The third heavy-hole miniband of a GaAs/AlGaAs superlattice with eight layers in 15.5 nm

At zero in-plane momentum, a heavy hole's envelope u(z) has H = −(d/dz) p (d/dz) + V, with p = (38.1/m) meV nm² for a relative mass m. These model layers repeat without end:

layer | material | d (nm) | V (meV) | m
1 | Al0.2Ga0.8As | 1.5 | 100 | 0.37
2 | GaAs | 3 | 0 | 0.35
3 | Al0.1Ga0.9As | 1.2 | 50 | 0.36
4 | Al0.3Ga0.7As | 1 | 150 | 0.38
5 | Al0.1Ga0.9As | 3 | 50 | 0.36
6 | Al0.2Ga0.8As | 0.8 | 100 | 0.37
7 | GaAs | 3 | 0 | 0.35
8 | Al0.1Ga0.9As | 2 | 50 | 0.36

Enclose miniband 3 for all Bloch vectors, in meV.

All bounds are rounded outwards (lower ones down, upper ones up). Widths, gaps and percentages come from the printed bounds.

A free (Neumann) cut lets u jump, so it can only lower the levels. A hard (Dirichlet) one forces u = 0, and can only raise them. Neither leaves any dependence on the Bloch vector. Cutting all eight interfaces leaves boxes with levels V + p(jπ/d)², from j = 0 if free and j = 1 if hard. Here p ≈ 102.97, 108.9, 105.833, 100.263, 105.833, 102.97, 108.9, 105.833 and pπ²/d² ≈ 451.7, 119.4, 725.4, 989.6, 116.1, 1588, 119.4, 261.1. Rounded outwards, the free levels start 0, 0, 50, 50 and the hard ones 120, 120, 167, 312.

Cutting through the middles of layers 1, 4 and 6 leaves three wells.

between layers | lowest free levels ≥ | lowest hard levels ≤
1 and 4 | 26.9, 97.2 | 43.9, 166.3
4 and 6 | 64.8, 151.2 | 119.1, 326.5
6 and 1 | 22.5, 81.5 | 43.5, 141.5

Sorted, these put miniband 3 in [64.8, 119.1] and miniband 4 above 81.5, which doesn't separate them.

Each level is certified by a count. A layer's solution with end values u and w gives ⟨H − E⟩ = a(u² + w²) − 2buw, where q = √(|E − V|/p), a = pq cot qd and b = pq/sin qd (hyperbolic if E < V). Adding these forms gives an exact Schur complement, a cyclic matrix in which neighbouring interfaces couple by −b (the last by +b if u is antiperiodic). So the levels below E number Σ ⌊qd/π⌋, over layers with E > V, plus that matrix's negative pivots (Wittrick–Williams).

By Floquet theory the bottom of miniband 3 is the third periodic level. At E = 77.1, with p and q unrounded in the later columns:

layer | E − V | q | qd | a | b
1 | −22.9 | 0.4716 | 0.707 | 79.73 | 63.24
2 | 77.1 | 0.8416 | 2.525 | −129.19 | 158.37
3 | 27.1 | 0.5060 | 0.607 | 77.08 | 93.86
4 | −72.9 | 0.8527 | 0.853 | 123.46 | 89.07
5 | 27.1 | 0.5060 | 1.518 | 2.83 | 53.63
6 | −22.9 | 0.4716 | 0.377 | 134.77 | 125.71
7 | 77.1 | 0.8416 | 2.525 | −129.19 | 158.37
8 | 27.1 | 0.5060 | 1.012 | 33.48 | 63.16

From the interface before layer 1, the diagonal is 113.21, −49.46, −52.11, 200.54, 126.29, 137.60, 5.58, −95.71 and the corner entry −63.16. These rounded entries have pivots 113, −84.8, 244, 164, 78.0, 101, −151, 0.69, of the same signs as the exact ones, so the count is 0 + 2 = 2 and the bottom is above 77.1.

The top of miniband 3 is the third antiperiodic level. At E = 82.1:

layer | E − V | q | qd | a | b
1 | −17.9 | 0.4169 | 0.625 | 77.374 | 64.370
2 | 82.1 | 0.8684 | 2.605 | −159.059 | 185.033
3 | 32.1 | 0.5507 | 0.661 | 74.964 | 94.957
4 | −67.9 | 0.8229 | 0.823 | 121.936 | 89.781
5 | 32.1 | 0.5507 | 1.652 | −4.755 | 58.480
6 | −17.9 | 0.4169 | 0.334 | 133.455 | 126.360
7 | 82.1 | 0.8684 | 2.605 | −159.059 | 185.033
8 | 32.1 | 0.5507 | 1.101 | 29.558 | 65.352

From the interface before layer 1, the diagonal is 106.932, −81.685, −84.095, 196.900, 117.181, 128.700, −25.604, −129.501 and the corner entry 65.352. These rounded entries have pivots 107, −120, 200, 152, 64.1, 75.3, −238, −0.52, of the same signs as the exact ones, so the count is 0 + 3 = 3 and the top is below 82.1.

Bisecting on the same count gives the levels for each choice of cut:

cut at | bottom ≥ | top ≤ | excess over the last row's width | time
every interface | 50 | 167 | 2283% | –
every barrier | 64.8 | 119.1 | 1006% | 0.5 s
middle of layer 1 only | 76.06 | 82.37 | 29% | 0.1 s on average
middle of layer 2 only | 39.1 | 96.9 | 1077% | –
middle of layer 3 only | 76.36 | 82.15 | 18% | –
middle of layer 4 only | 74.3 | 85.0 | 118% | –
middle of layer 5 only | 76.2 | 94.6 | 275% | –
middle of layer 6 only | 70.1 | 93.7 | 381% | –
middle of layer 7 only | 35.8 | 84.4 | 890% | –
middle of layer 8 only | 76.9 | 87.1 | 108% | –
no cut | 77.15 | 82.06 | – | 0.1 s

The free cut in layer 6 loses about 7.1 at the bottom. Adding γu² just after it and subtracting γu² just before it changes nothing in the uncut crystal, but makes the bound 74.83 at γ = −19, 77.14 at γ = −39 and 69.06 at γ = −77 meV nm. These γ are chosen from the uncut crystal's edge state, as about half, once and twice its p(du/dz)/u ≈ −38.7 there.

With no cut, the bottom is also at most 77.16 and the top at least 82.05, so the width lies in [4.89, 4.91]. Miniband 2 ends in [35.74, 35.75], so the gap below lies in [41.40, 41.42]. Miniband 4 starts in [97.06, 97.07], so the gap above lies in [15.00, 15.02].